One qubit and two modes with anisotropic coupling

With Pauli matrices X, Y, Z and untruncated oscillators a and b, in units of a's quantum,
H = 0.5Z + a†a + 1.5b†b + [(0.8X − 0.4iY)a† + h.c.] + [(0.8X + 0.4iY)b† + h.c.].
Bound the ground energy E from below, by sums of squares and by constraints on the ground state's moments.

Bounds are rounded outwards (lower ones down, upper ones up). Gaps and percentages come from the printed numbers, unless stated otherwise.

H is real and commutes with Z(−1)^(a†a + b†b). A Ritz state with up to 10 quanta gives E ≤ −1.26253449, which is S ≈ 0.763 below the uncoupled level at −0.500. Dropping the squares A†A with A = 0.8X − 0.4iY + a and 1.5A†A with A = (8/15)X + (4/15)iY + b leaves −4/3 + (43/150)Z, so E ≥ −1.6200, a gap of 0.47 S.

Any other squares A†A may be dropped too, if what remains acts on the qubit alone. Letting A combine a, a†, b, b† and qubit operators of the same symmetry gives −1.3843, closing 66% of that gap. Further terms in A, the best pair first:
Zb and Zb†: −1.2954, 91% closed (in their place, the pair with Za would reach about −1.3099).
Za and Za†: −1.2820, 95% closed.

Pruned and rounded, such a certificate is H = R + Σ Qᵢⱼvᵢ†vⱼ, with Q positive semidefinite and given by its lower triangle:
v = (X, iY, a, a†, b, b†, Zb, Zb†),
Q = [0.833; −0.269, 0.368; 0.772, −0.355, 0.956; 0.028, 0.045, 0, 0.044; 0.226, 0.016, −0.006, −0.047, 0.448; 0.077, −0.037, 0.047, 0.006, 0.03, 0.014; 0.18, 0.421, 0.017, 0.161, 0.019, 0.003, 0.994; −0.167, 0.076, −0.161, −0.017, −0.003, −0.019, −0.03, 0.044].
Expanding reproduces H's terms with oscillators, for example:
Xa: 0.772 + 0.028 = 0.8
iYa: 0.355 + 0.045 = 0.4
Xb: 0.226 + 0.077 + 0.421 + 0.076 = 0.8
iYb: −0.18 − 0.167 − 0.016 − 0.037 = −0.4
a†a: 0.956 + 0.044 = 1
b†b: 0.448 + 0.014 + 0.994 + 0.044 = 1.5
ab: 0.047 − 0.047 = 0
b†a: −0.006 + 0.006 = 0
b²: 0.03 − 0.03 = 0
Zab: −0.161 + 0.161 = 0
What remains is R = −1.303, so E ≥ −1.303. This short version closes 89% of the first gap.

Allowing every A that is linear in the oscillators is the same as minimizing ⟨H⟩ over moments of degree 2 with all ⟨A†A⟩ ≥ 0, and gives −1.2820. An eigenstate also has ⟨[H, O]⟩ = 0, which that optimum violates. Of the most violated cases, these four gain most, with shares from unrounded bounds:
[H, Xa] = −0.8 − 0.4Z − Xa + iYa + 0.8(Za² − Za†a − Zab + Zb†a) has the mean 0.047. Imposed alone, it closes 7.7% of what is left.
[H, Xb] = −0.8 + 0.4Z − 1.5Xb + iYb + 0.8(Zab − Za†b − Zb² + Zb†b) has the mean 0.051. Imposed alone, it closes 4.0% of what is left.
[H, iYa] = −0.4 − 0.8Z + Xa − iYa − 1.6(Za² + Za†a + Zab + Zb†a) has the mean 0.065. Imposed alone, it closes 1.4% of what is left.
[H, iYb] = 0.4 − 0.8Z + Xb − 1.5iYb − 1.6(Zab + Za†b + Zb² + Zb†b) has the mean 0.038. Imposed alone, it closes under 1% of what is left.
A ground state has ⟨O†[H, O]⟩ ≥ 0 as well, since O cannot lower its energy. The cases that limit the fourth moments are
O = a²: ⟨1.6Xa†²a − 0.8iYa†²a + 2a†²a²⟩ ≤ 0.
O = ab: ⟨0.8(Xa†b†a + Xa†b†b) + 0.4i(Ya†b†a − Ya†b†b) + 2.5a†b†ab⟩ ≤ 0.
O = b²: ⟨1.6Xb†²b + 0.8iYb†²b + 3b†²b²⟩ ≤ 0.

In the table O runs over the products whose commutator fits the degree, and ⟨Oᵢ†[H, Oⱼ]⟩ is a positive matrix.
constraints | moments | lower bound | gap/S | time
degree 2: squares | 17 | −1.2820 | 0.026 | 8 ms
and [H, O] | 17 | −1.2722 | 0.013 | 10 ms
and O†[H, O] | 17 | −1.2722 | 0.013 | 20 ms
degree 4: squares alone | 75 | −1.2820 | 0.026 | 30 ms
and O†[H, O] for O = a², ab, b² | 75 | −1.2637 | 0.0015 | 20 ms
and [H, O] | 75 | −1.26313 | 7.8e-4 | 30 ms
and O†[H, O] | 75 | −1.26253540 | 1.2e-6 | 60 ms
Squares of degree 4 alone gain nothing, as their quartic terms cannot cancel. The solver's residuals are bounded with the ground state's ‖aᵏψ‖ ≤ 1.2ᵏ and ‖bᵏψ‖ ≤ 0.8ᵏ, which follow from taking those powers for O. Maximizing ⟨H⟩ under the last row's constraints gives E ≤ −1.247 with no trial state.

With ⟨H⟩ held below the Ritz bound, the sixth row encloses these moments of the equal mixture of ground states:
moment | first row's optimum (uncertified) | proved
⟨Z⟩ | −0.481 | [−0.468, −0.462]
⟨Xa⟩ | −0.547 | [−0.531, −0.525]
⟨iYa⟩ | 0.106 | [0.081, 0.085]
⟨Xb⟩ | −0.533 | [−0.5084, −0.5074]
⟨iYb⟩ | 0.252 | [0.232, 0.236]
⟨a²⟩ | 0.480 | [0.454, 0.458]
⟨a†a⟩ | 0.351 | [0.333, 0.339]
⟨b†b⟩ | 0.302 | [0.274, 0.276]